Heat-bath dynamics of sequences of 4 letters with forbidden neighbours

Each site of an infinite chain holds one of a, b, c, d. There may be no string cb, da, db or dd. All allowed configurations have equal weight. At rate 1 each site is redrawn given all the others. Bound the generator's gap Δ in equilibrium.

All bounds are rounded outwards (lower ones down, upper ones up). The percentage width comes from the printed bounds.

Minus the generator is H = Σhᵢ, with projectors hᵢ = 1 − (conditional average over site i). In each context, with a dot for that site, the odds of a:b:c:d are
1:1:1:0 in a·a a·d b·a b·d
1:1:0:0 in a·b b·b
1:1:1:1 in a·c b·c
1:0:1:0 in c·a c·d
1:0:1:1 in c·c
Elsewhere its value is forced.
The moves connect all fillings of 3 or more sites, so only constants are invariant.

On 2 free sites (in parentheses) between fixed ones, the slowest blocks of H are
c(aa,ab,ac,ca,cc,dc)a (and 1 more with this spectrum): [[7,−2,−2,−3,0,0], [−2,4,−2,0,0,0], [−2,−2,8,0,−2,−2], [−3,0,0,6,−3,0], [0,0,−2,−3,7,−2], [0,0,−2,0,−2,4]]/6, eigenvalues 0, 1/2, 2/3, 4/3, 3/2, …
c(aa,ab,ca)b: [[2,−1,−1], [−1,1,0], [−1,0,1]]/2, eigenvalues 0, 1/2, 3/2
c(aa,ab,ac,ad,ca,cc,cd,dc)c: [[15,−3,−3,−3,−6,0,0,0], [−3,9,−3,−3,0,0,0,0], [−3,−3,17,−3,0,−4,0,−4], [−3,−3,−3,15,0,0,−6,0], [−6,0,0,0,14,−4,−4,0], [0,0,−4,0,−4,16,−4,−4], [0,0,0,−6,−4,−4,14,0], [0,0,−4,0,0,−4,0,8]]/12, eigenvalues 0, 1/2, 2/3, 1, 4/3, …

A short certificate, checked exactly, is M = 0.6{h₁,h₂} + 0.4{h₂,h₃} + {h₁,h₃} + ΣᵢΣ_P aᵢ(P) Pᵢ ≥ 0, where h = ΣP, with one projector P for each context:
context | a₁, a₂, a₃ | 1 − Σa
a·a, a·d, b·d | 0.1, 0.4, 0.23 | 0.27
a·b | −0.18, 0.75, 0.16 | 0.27
a·c | 0.27, 0.27, 0.19 | 0.27
b·a | 0.1, 0.45, 0.18 | 0.27
b·b | −0.18, 0.6, 0.31 | 0.27
b·c | 0.3, 0.35, 0.08 | 0.27
c·a | 0.2, 0.5, 0.03 | 0.27
c·c | 0.35, 0.3, 0.08 | 0.27
c·d | 0.35, 0.35, 0.03 | 0.27
The anticommutators have total weight 1 at each distance up to 2, as in H², and farther terms commute and have products ≥ 0. So the translates of M add up to at most H² − 0.27H, and Δ ≥ 0.27.

The transfer matrix on a, b, c, d is [[1,1,1,1], [1,1,1,1], [1,0,1,1], [0,0,1,0]]. From x(x³ − 3x² + 1) = 0 its top eigenvalue is 2.879, with left vector (1, 0.5321, 1.347, 1) and right (1, 1, 0.6527, 0.2267). Unrounded, these give P(aa) = 0.132, P(ab) = 0.132, P(ac) = 0.0859, P(ad) = 0.0298, P(ba) = 0.0700, P(bb) = 0.0700, P(bc) = 0.0457, P(bd) = 0.0159, P(ca) = 0.177, P(cc) = 0.116, P(cd) = 0.0402, P(dc) = 0.0859, which add up to 1 before rounding.

Upper bounds. A test function Σₓe^(ikx)uₓ gives Δ ≤ f/S, its Dirichlet form over its variance, per site. Below, [w] is 1 where the string w occurs and 0 elsewhere. For u = [b] − [c] at k = 0, f sums probability × rate × |change|² over one direction of each move that contributes: (b→a)a 0.0700 × 1/3 × 1; (b→a)b 0.0700 × 1/2 × 1; (b→a)c 0.0457 × 1/4 × 1; (b→a)d 0.0159 × 1/3 × 1; a(c→a)a 0.0457 × 1/3 × 1; a(c→a)c 0.0298 × 1/4 × 1; a(c→a)d 0.0104 × 1/3 × 1; a(c→b)a 0.0457 × 1/3 × 4; a(c→b)c 0.0298 × 1/4 × 4; a(c→b)d 0.0104 × 1/3 × 4; a(d→b) 0.0298 × 1/4 × 1; a(d→c) 0.0298 × 1/4 × 1; b(c→a)a 0.0243 × 1/3 × 1; b(c→a)c 0.0159 × 1/4 × 1; b(c→a)d 0.00551 × 1/3 × 1; b(c→b)a 0.0243 × 1/3 × 4; b(c→b)c 0.0159 × 1/4 × 4; b(c→b)d 0.00551 × 1/3 × 4; b(d→b) 0.0159 × 1/4 × 1; b(d→c) 0.0159 × 1/4 × 1; c(c→a)a 0.0616 × 1/2 × 1; c(c→a)c 0.0402 × 1/3 × 1; c(c→a)d 0.0140 × 1/2 × 1; c(d→c) 0.0402 × 1/3 × 1. S is the Fourier sum of the covariances at all distances, and both come from unrounded values. The best few distinct bounds from each length of string, with k the best multiple of π/2 or π/3 for each u:
u | mean | covariance at distance 0, 1, … | k | S | f | Δ ≤
[b] | 0.202 | 0.161, 0.0294, 0.00797 | 0 | 0.2398 | 0.1266 | 0.528
[b] − [c] | −0.132 | 0.518, 0.123, 0.0268 | 0 | 0.833 | 0.363 | 0.436
[b] − [d] | 0.116 | 0.274, 0.0408, 0.0291 | 0 | 0.4229 | 0.2105 | 0.498
[c] − [d] | 0.247 | 0.358, −0.0716, 0.0120 | π | 0.531 | 0.267 | 0.503
[ca] | 0.177 | 0.146, −0.0315, −0.0101 | π/2 | 0.165 | 0.142 | 0.861
[dc] | 0.0859 | 0.0785, −0.00738, 0.00298 | π | 0.0999 | 0.0611 | 0.612
Optimizing u on 2, 3, 4, 5 sites (8, 23, 66, 190 parameters, 0.1 s) gives Δ ≤ 0.3535, 0.35252, 0.352455, 0.352451 at k = 0.

Lower bounds. Let εₘ be the least nonzero level of m consecutive terms with the worst fixed boundary. Terms more than 1 apart commute, so their products are ≥ 0, and ‖h‖ ≤ 1. Squaring the block and adding its translates, as Knabe did, then gives Δ ≥ (mεₘ − 1)/(m − 1). Gosset and Mozgunov's weights j(m + 1 − j) on the terms give (35/32)(ε₅ − 1/7) at m = 5. More flexibly, a semidefinite program makes Σᵢⱼhᵢhⱼ/(m − |i − j|) − γΣhᵢ/m + Y⊗1 − 1⊗Y ≥ 0 on the block, where Y acts on the excited states of m − 1 terms, within each class of strings that they connect. Over all translates Y cancels and only distant products are missing, so H² ≥ γH and Δ ≥ γ.
m | largest matrix | εₘ ≥ | that boundary | Knabe | Gosset–Mozgunov | unknowns in Y | γ | seconds
2 | 12 | 1/2 | c…a | none | none | 31 | 0.339 | 0.07
3 | 35 | 0.3512 | c…b | 0.0268 | 0.0711 | 362 | 0.3512 | 0.2
4 | 101 | 0.3512 | d…b | 0.134 | 0.18 | 3294 | 0.352372 | 9
5 | 291 | 0.3547 | c…b | 0.193 | 0.231 | – | not run | 0.2

What mattered at m = 3. Each version of that inequality is limited by a worst block state (uncertified), whose products at distance 0, 1, … add up to about the best γ, in units of its energy. With Y = 0 it has 28, 50, 22% of its energy on successive terms, whereas Y forces equal shares.
version | % of its energy in the leading contexts | products by distance | γ
Y = 0 | a·a: 31, c·c: 24, c·a: 22, a·b: 17, the rest: 6 | 1.0000, −0.9736, 0.0020 | 0.0283
no products beyond distance 1 | a·c: 22, a·a: 21, b·c: 13, b·a: 12, the rest: 32 | 1.000, −0.658 | 0.3424
full | a·c: 22, a·a: 21, b·a: 12, b·c: 12, the rest: 33 | 1.000, −0.652, 0.003 | 0.3512

So 0.352372 ≤ Δ ≤ 0.352451, a width of 0.022% of the upper bound.